Glauber dynamics of the Blume–Capel model on the star lattice 3.12.12

Every site of the star lattice 3.12.12 (each site has 2 triangle bonds and 1 linking bond) has a spin +, 0 or −. A configuration's weight has a factor 3/5 per triangle bond that is ++ or −− (its inverse if +−), 2/3 per linking bond that is ++ or −− (its inverse if +−) and 1/2 per nonzero spin. At rate 1 each site is redrawn given the rest. Bound the generator's least nonzero decay rate Δ, for all large periodic systems whose sides are multiples of 6 cells.

All bounds and ranges are rounded outwards (lower limits down, upper ones up). The percentage width comes from the printed bounds.

Dobrushin's bound. A one-site difference between two coupled copies heals at rate 1. It spreads to a neighbour no faster than its influence, the total variation by which it changes that neighbour's law. So Δ ≥ 1 − Σ influence. Throughout, outside neighbours are treated as independent, even if shared or adjacent, which only adds cases. A site's law, as one neighbour (the partner) changes, with one row for each value of its odds, up to symmetry:
other neighbours | odds +:0:− without the partner | odds if the partner is +, 0, − | influence (decimals rounded up)
triangle bond:
triangle 0, linking 0 | 1:2:1 | 9:30:25, 1:2:1, 25:30:9 | 1/4
triangle 0, linking + | 4:12:9 | 4:20:25, 4:12:9, 100:180:81 | 0.2859
triangle +, linking − | 81:180:100 | 729:2700:2500, 81:180:100, 9:12:4 | 0.2617
triangle +, linking 0 | 9:30:25 | 81:450:625, 9:30:25, 1:2:1 | 84/289
triangle +, linking + | 4:20:25 | 36:300:625, 4:20:25, 4:12:9 | 0.2904
linking bond:
triangle +− | 1:2:1 | 4:12:9, 1:2:1, 9:12:4 | 1/5
triangle +0 | 9:30:25 | 4:20:25, 9:30:25, 81:180:100 | 0.2332
triangle ++ | 81:450:625 | 36:300:625, 81:450:625, 729:2700:2500 | 0.2288
With the largest influences rounded up, 1 − (2·84/289 + 1·0.2332) gives Δ ≥ 0.185.

Pairs. Minus the generator is a sum H of projectors hₓ = 1 − (conditional average over site x), which commute unless adjacent, so H² ≥ H + Σ{h,h′} over bonds. Also {h,h′} ≥ −c(h + h′), with c the two sites' maximal correlation given the rest. The largest distinct values:
bond | their odds without each other | joint weights | c²
triangle | 81:180:100, 81:180:100 | [[6561,24300,22500], [24300,54000,30000], [22500,30000,10000]] | 0.0622
triangle | 81:180:100, 1:2:1 | [[729,2430,2025], [2700,5400,2700], [2500,3000,900]] | 0.0623
triangle | 81:180:100, 100:180:81 | [[2916,8748,6561], [10800,19440,8748], [10000,10800,2916]] | 0.0621
triangle | 1:2:1, 1:2:1 | [[9,30,25], [30,60,30], [25,30,9]] | 1/16
linking | 9:30:25, 9:30:25 | [[324,1620,2025], [1620,5400,4500], [2025,4500,2500]] | 0.0361
linking | 9:30:25, 1:2:1 | [[36,108,81], [180,360,180], [225,300,100]] | 0.0375
linking | 9:30:25, 25:30:9 | [[100,180,81], [500,600,180], [625,500,100]] | 0.0344
linking | 1:2:1, 1:2:1 | [[4,12,9], [12,24,12], [9,12,4]] | 1/25
So c ≤ 1/4 on triangle bonds and 1/5 on linking bonds. Then 1 − (2·1/4 + 1·1/5) gives Δ ≥ 3/10.

Clusters. A semidefinite program shares the products in H² among the bonds and the connected sets of k sites, so that each set's Σb{h,h′} + Σah is ≥ 0 for every boundary. Then Δ ≥ 1 − Σa, summed over the sets that contain a site.
k | shapes | boundary cases | Δ ≥ (each a constant) | Δ ≥ (each a depends on the neighbours) | unknowns in the latter | seconds
2 | 2 | 60 | 0.299 | 0.324 | 42 | 0.08
3 | 2 | 205 | 0.559 | 0.5683 | 133 | 3
Without the positive products of non-neighbours, k = 3 gives 0.5668.

Upper bound. Δ ≤ ⟨H²⟩/⟨H⟩ for any test function. Take Σεₓuₓ, with u = 1, 0, −1 on +, 0, − and ε having phases in multiples of π/3 whose differences have mean cosine −1/2 on triangle bonds and −1 on linking bonds (averaging over the pattern's symmetric images gives every such bond that mean). With dₓ = hₓuₓ, the ratio is 1 + 2Σ_bonds Re(ε*ε′)⟨dd′⟩/Σ_sites |ε|²⟨d²⟩. Each average lies between its extremes over all boundary conditions of a surrounding patch:
patch | ⟨d²⟩ | ⟨dd′⟩ triangle | ⟨dd′⟩ linking | Δ ≤
6 sites (0.02 s) | 0.458 to 0.466 | 0.109 to 0.112 | 0.0868 to 0.0887 | 0.580
10 sites (0.05 s) | 0.4633 to 0.4641 | 0.1103 to 0.1107 | 0.0877 to 0.0882 | 0.5734
12 sites (0.4 s) | 0.4636 to 0.4639 | 0.11046 to 0.11053 | 0.0878 to 0.0882 | 0.5727
Per cell, the last is 1 + (−6·0.11046 − 6·0.0878)/(6·0.4639). So 0.5683 ≤ Δ ≤ 0.5727, a width of 0.77% of the upper bound.